Local energies of the spin-3/2 Ising J₁–J₂ chain with single-ion anisotropy and a field along x

Each site n ∈ ℤ has a spin Sₙ of length 3/2 (ħ = 1), and

H = Σₙ [−SᶻₙSᶻₙ₊₁ − 0.5 SᶻₙSᶻₙ₊₂ + (Sᶻₙ)² − 2.25 Sˣₙ].

Bound the ground-state energy per site, e, by Barta's inequality with Jastrow functions.

Bounds are rounded outwards (lower ones down, upper ones and ⟨H⟩ up), but values after ≈ are rounded to the nearest. Gaps come from the printed bounds.

No off-diagonal element in the z basis is positive. The ground state is then nonnegative, so for any ψ > 0, e is an average of the local energy Hψ/ψ per site over configurations, and at least its minimum. For spins of length s and z component m, put ψ = φ Π √binomial(2s, s + m). A step from m to m ± 1 then contributes s ∓ m in place of a square root. Single and double arrows are m = ±½ and ±3/2.

For φ = 1 the local energy is −4.5 on the repeated pattern ⇑, −3.5 on ↑, −2 on ⇑↓, 0 on ⇑⇓ and −11/3 on ⇑⇑↑, and a search of all patterns finds nothing lower than −4.5.

For φ = Πₙ u^((Sᶻₙ)²), lowering Sᶻₙ multiplies φ by u^(−2Sᶻₙ + 1) (with the values before the move).

pattern | local energy | at u = 9/8
⇑ | −1.125 − 3.375u⁻² | −3.7917
↑ | −2.375 − 1.125u² | −3.7988
⇑↑ | −1.25 − 1.6875u⁻² − 0.5625u² | −3.2952
⇑↓ | 0.25 − 1.6875u⁻² − 0.5625u² | −1.7952
↑↓ | −1.875 − 1.125u² | −3.2988

Each piece of the local energy depends on at most three consecutive spins, so a configuration is a path through overlapping words, and the lowest is a cycle. The table shows a few, including the lowest from a search of them all, the pattern ↑, so e ≥ −1945/512 ≈ −3.7988.

For φ = Πₙ u^((Sᶻₙ)²) v^(2 SᶻₙSᶻₙ₊₁), lowering Sᶻₙ multiplies φ by u^(−2Sᶻₙ + 1) v^(−2Sᶻₙ₋₁ − 2Sᶻₙ₊₁).

pattern | local energy | at u = 21/22, v = 11/10
⇑ | −1.125 − 3.375u⁻²v⁻⁶ | −3.2159
↑ | −0.125 − 2.25v⁻² − 1.125u²v² | −3.22482
⇑↑ | −0.125 − 1.6875u⁻²v⁻² − 1.125v⁻⁶ − 0.5625u²v⁶ | −3.1986
⇑↓ | 1.375 − 1.6875u⁻²v² − 1.125v⁶ − 0.5625u²v⁻⁶ | −3.1483
⇑⇓ | 3.375 − 3.375u⁻²v⁶ | −3.1870

With words of three spins, the search finds no cycle below the pattern ↑, so e ≥ −3.2249.

For φ = Πₙ u^((Sᶻₙ)²) v^(2 SᶻₙSᶻₙ₊₁) w^(2 SᶻₙSᶻₙ₊₂), lowering Sᶻₙ multiplies φ by u^(−2Sᶻₙ + 1) v^(−2Sᶻₙ₋₁ − 2Sᶻₙ₊₁) w^(−2Sᶻₙ₋₂ − 2Sᶻₙ₊₂).

pattern | local energy | at u = 22/25, v = 25/23, w = 17/16
⇑ | −1.125 − 3.375u⁻²v⁻⁶w⁻⁶ | −2.9618
↑ | −0.125 − 2.25v⁻²w⁻² − 1.125u²v²w² | −2.9739
⇑↑ | −0.125 − 1.6875u⁻²v⁻²w⁻⁶ − 1.125v⁻⁶w⁻² − 0.5625u²v⁶w² | −2.8222
⇑↓ | 1.375 − 1.6875u⁻²v²w⁻⁶ − 1.125v⁶w⁻² − 0.5625u²v⁻⁶w² | −2.3562
⇑⇑⇓ | 3.375 − 2.25u⁻² − 1.125u⁻²v⁶w⁶ | −2.97742
⇑⇑⇓↓⇑↓⇓ | 153/56 − (27/28)u⁻²w⁴ − (81/56)u⁻²v²w⁶ − (9/14)w² − (9/28)u²w⁻² | −2.9759

With words of five spins, the search finds no cycle below the pattern ⇑⇑⇓, so e ≥ −2.9775.

A matrix-product state of bond dimension 32 gives e ≤ −2.839. Each row below optimizes one factor for every product of z components of its type and of even degree. The factors printed above were simplified, so a row of the same type can do better. A gap is the distance to −2.839 as a fraction of that bound's depth below the infinite-temperature energy of 1.25.

products | factors | e ≥ | gap | some lowest patterns | ⟨H⟩ in ψ | time
one site | 1 | −3.797 | 23% | ⇑, ↑ | −2.379 | 0.01 s
pairs, distance ≤ 1 | 2 | −3.221 | 9.3% | ⇑, ↑, ⇑⇓ | −2.764 | 0.01 s
pairs, distance ≤ 2 | 3 | −2.973 | 3.3% | ⇑, ↑, ⇑⇓⇓ | −2.8330 | 0.02 s
pairs, distance ≤ 3 | 4 | −2.946 | 2.6% | ⇑, ↑, ↓ | not computed | 0.1 s
degree ≤ 4, distance ≤ 2 | 12 | −2.924 | 2.1% | ⇑, ↑, ↓ | −2.8348 | 0.3 s
degree ≤ 4, distance ≤ 3 | 23 | −2.882 | 1.1% | ⇑, ↑, ↓ | not computed | 4 s

So local energies and that state give −2.882 ≤ e ≤ −2.839. The lower bound comes from the optimized factors of the row “degree ≤ 4, distance ≤ 3”, by a separate certificate that is not printed. For comparison, locally translation-invariant density matrices on three spins give e ≥ −2.924 (0.04 s), a gap of 0.085, which is 2.0 times wider than the 0.043 of local energies.